Certified correlations of a spin-½ Heisenberg strip with three sites, two triangles and one square per cell

Each cell n ∈ ℤ has spins aₙ, bₙ and cₙ of length ½ (ħ = 1), and

H = Σₙ [aₙ·bₙ + aₙ·cₙ + cₙ·aₙ₊₁ + aₙ·aₙ₊₁ + bₙ·bₙ₊₁ + cₙ·cₙ₊₁].

Bound the mean of O = bₙ·bₙ₊₁, averaged over n, in every ground state, and then other correlations.

Bounds, including those on probabilities, are rounded outwards (lower ones down, upper ones up). Widths and probabilities come from the printed bounds.

The spectrum of O runs from −0.75 to 0.25. A matrix-product state of bond dimension χ = 48 has energy at most U = −1.6515 per cell. A ground state of H is a trial state for H + tΣₙO, so if that operator's energy is at least L(t), then t⟨O⟩ ≥ L(t) − U.

For t = 2, that operator is the sum of the translates of

K = a₂·b₂ + a₂·c₂ + 0.25 c₁·a₂ + 0.75 c₂·a₃ + a₂·a₃ + 1.5 b₁·b₂ + 1.5 b₂·b₃ + 0.5 c₁·c₂ + 0.5 c₂·c₃.

The lowest sectors of K begin at −2.852 for total spin 0, −2.850 for 1 and −2.442 for 2. So ⟨O⟩ ≥ (−2.852 + 1.6515)/2 ≥ −0.601.

For t = −1, take

K = 0.5 a₂·b₂ + 0.5 a₃·b₃ + 0.7 a₂·c₂ + 0.3 a₃·c₃ + 0.3 c₁·a₂ + 0.7 c₂·a₃ + a₂·a₃ + 0.5 c₁·c₂ + 0.5 c₂·c₃.

The cluster also holds b₁, which this operator leaves free but the sectors count. The lowest sectors of K begin at −1.547 for total spin 0, −1.547 for 1 and −1.337 for 2. So ⟨O⟩ ≤ (−1.547 + 1.6515)/(−1) ≤ −0.104.

Averaged over translations, any state's density matrix on the consecutive sites b₁, c₁, a₂, b₂, c₂, a₃, b₃, c₃, a₄, b₄, c₄ (written b₁…c₄) has equal marginals on its first and last eight spins. Minimizing the energy over all such matrices, at round values of t picked with hindsight from the optimization below, gives:

t | L(t) | ⟨O⟩
−2 | −1.370 | ≤ −0.140
−1 | −1.404 | ≤ −0.247
−0.5 | −1.547 | ≤ −0.209
2 | −2.630 | ≥ −0.490
5 | −4.086 | ≥ −0.487
10 | −6.563 | ≥ −0.492

With t optimized for each side, and shown rounded, the interval closes as follows. Each row rests on separate certificates, which are not printed. At infinite t, H drops out, which leaves a bound on O alone, such as an end of its spectrum. Widths are fractions of the operator's spectral range.

best cluster tried of each length, by L(0) | L(0) | best t (lower, upper) | ⟨O⟩ | width | time
b₁…a₃ | −2.367 | ∞, −1.3 | −0.75 to −0.023 | 73% | 0.05 s
a₁…a₃ | −2.113 | ∞, −1.33 | −0.75 to −0.070 | 68% | 0.06 s
b₁…c₃ | −1.877 | ∞, −1.244 | −0.501 to −0.198 | 30% | 0.1 s
b₁…a₄ | −1.761 | 4.8, −1.065 | −0.493 to −0.225 | 27% | 0.2 s
a₁…a₄ | −1.744 | 3.4, −1.01 | −0.487 to −0.235 | 25% | 0.5 s
b₁…c₄ | −1.733 | 3.3, −0.91 | −0.486 to −0.249 | 24% | 2 s

Without any U, b₁…c₄ allows −0.501 to 0.25; with U = −0.99999 (χ = 1), −0.501 to 0.183; with U = −1.323 (χ = 2), −0.501 to −0.006; with U = −1.489 (χ = 4), −0.501 to −0.110; with U = −1.613 (χ = 8), −0.495 to −0.210.

The same method bounds other means. The last two columns, from the density matrix that gives L(0) and from the trial state, are uncertified.

operator | spectral range | proved on b₁…c₄ | width | at L(0) | trial state
aₙ·bₙ | 1 | −0.608 to −0.148 | 46% | −0.398 | −0.445
aₙ·cₙ | 1 | −0.463 to 0.226 | 69% | −0.035 | −0.064
aₙ·aₙ₊₁ | 1 | −0.479 to −0.225 | 25% | −0.385 | −0.323
bₙ·bₙ₊₁ | 1 | −0.486 to −0.249 | 24% | −0.400 | −0.345
cₙ·cₙ₊₁ | 1 | −0.501 to −0.318 | 18% | −0.480 | −0.411
bₙ·cₙ | 1 | −0.259 to 0.220 | 48% | 0.009 | 0.028
bₙ·aₙ₊₁ | 1 | 0.090 to 0.25 | 16% | 0.216 | 0.202
bₙ·cₙ₊₁ | 1 | −0.282 to 0.199 | 48% | −0.011 | −0.050
cₙ·aₙ₊₂ | 1 | −0.252 to 0.239 | 49% | 0.025 | 0.070

These averages over n have consequences. The spins cₙ and cₙ₊₁ are entangled for at least some n, as −0.318 < −0.25, the limit for separable states, and form a singlet with mean probability 56.8 to 75.1%. The signs of ⟨aₙ·cₙ⟩, ⟨bₙ·cₙ⟩, ⟨bₙ·cₙ₊₁⟩ and ⟨cₙ·aₙ₊₂⟩ stay open.